Diffusion coefficient of crowding-limited Kawasaki dynamics of a lattice gas with nearest-neighbour attraction

Each site of an infinite chain is empty (0) or holds a particle (1). Strings of adjacent sites change at these rates:
0100 ⇌ 0010: 1 both ways
0101 ⇌ 0011: 1/2 forward, 1/5 back
1100 ⇌ 1010: 1/5 forward, 1/2 back
1101 ⇌ 1011: 1/10 both ways
The equilibrium is a Markov chain along the line, in which 1 follows 0 with probability 2/3 and 0 follows 1 with probability 1/6. Particles are conserved, so there is no gap: if nothing else is conserved, hydrodynamics predicts that a wave of small wave number k relaxes at the rate Dk². Bound the Green–Kubo coefficient D.

Bounds are rounded outwards (lower ones down, upper ones up). Percentages come from the printed bounds, and the one after “at least” is rounded down.

The density is 4/5, and the particle number's variance per site is χ = (4/25)(7/6)/(5/6) = 28/125. By the Varadhan–Spohn formula, Dχ is the infimum of ΣPc(d + δG)². The sum is over the forward moves, of probability P, rate c and particle displacement d, and δG is the change in any weighted count G of local patterns. G = 0 gives Dχ ≤ (1/135) + (2/135)(1/2) + (1/27)(1/5) + (2/27)(1/10) = 4/135, so D ≤ 25/189.

Upper bounds. Let N count a pattern, with * for any site. Scaling one count optimally removes b²/A, where b = ΣPc·d·δG and A = ΣPc·δG². For G = N(1*11) − N(11*1), the flux Pc splits by (d, δG) as (1, −1): 68/10935, (1, 0): 709/43740, (1, 1): 107/21870, (1, 2): 101/43740. The distinct gains from a pattern of up to 4 sites that contains no 0, alone or less its mirror image:
G | b | A | D ≤
N(1*11) | 2/1215 | 311/29160 | 0.1312
N(1*11) − N(11*1) | 4/1215 | 89/4374 | 0.1299

Lower bounds. Take other reversible rates a, of either sign, on the same moves, such that forward minus backward rates in a window equal h(window less its last site) − h(window less its first). Then ΣPa·δG = 0 for every G, and Cauchy–Schwarz gives Dχ ≥ (ΣPad)²/Σ(Pa²/c).
With each rule padded to 4 sites, take a = 6 for 0100→0010, 5 for 0101→0011, 2 for 1100→1010, 1 for 1101→1011. Then h = 6[*1*] − 4[*11] + [1*1] − 4[11*] + 3[111], where brackets test a pattern. So Dχ ≥ (4/15)²/(112/45), and D ≥ 25/196.
With each rule padded to 6 sites, take a = 33 for 001000→000100, 31 for 001001→000101, 31 for 101000→100100, 29 for 101001→100101, 25 for 001010→000110, 25 for 001011→000111, 20 for 101010→100110, 20 for 101011→100111, 10 for 011000→010100, 8 for 011001→010101, 10 for 111000→110100, 8 for 111001→110101, 4 for 011010→010110, 4 for 011011→010111, 4 for 111010→110110, 4 for 111011→110111. Then h = 33[**1**] − 2[**1*1] − 23[**11*] + 2[**111] + 2[*1**1] + 6[*1*1*] − 2[*1*11] − 23[*11**] + 17[*111*] + 2[1**1*] − 2[1*1**] − 3[1*1*1] + 3[1*111] − 2[11*1*] + 2[111**] + 3[111*1] − 3[11111]. So Dχ ≥ (157/135)²/(46.83), and D ≥ 0.1289.

Optimizing over all patterns, or all such rates, within a window:
sites | independent choices of a | D ≥ | D ≤ | seconds
2 | – | – | 0.1323 | <0.01
3 | – | – | 0.1323 | <0.01
4 | 2 | 0.1280 | 0.12990 | <0.01
5 | – | – | 0.129714 | 0.01
6 | 4 | 0.12906 | 0.129688 | 0.05
7 | – | – | 0.129682 | 0.2
8 | 10 | 0.129601 | 0.129680 | 0.9
10 | 32 | 0.129661 | – | 2

So 0.129661 ≤ D ≤ 0.129680, a width of 0.015% of the upper bound. The uncorrelated estimate G = 0 is too high by at least 2.0%.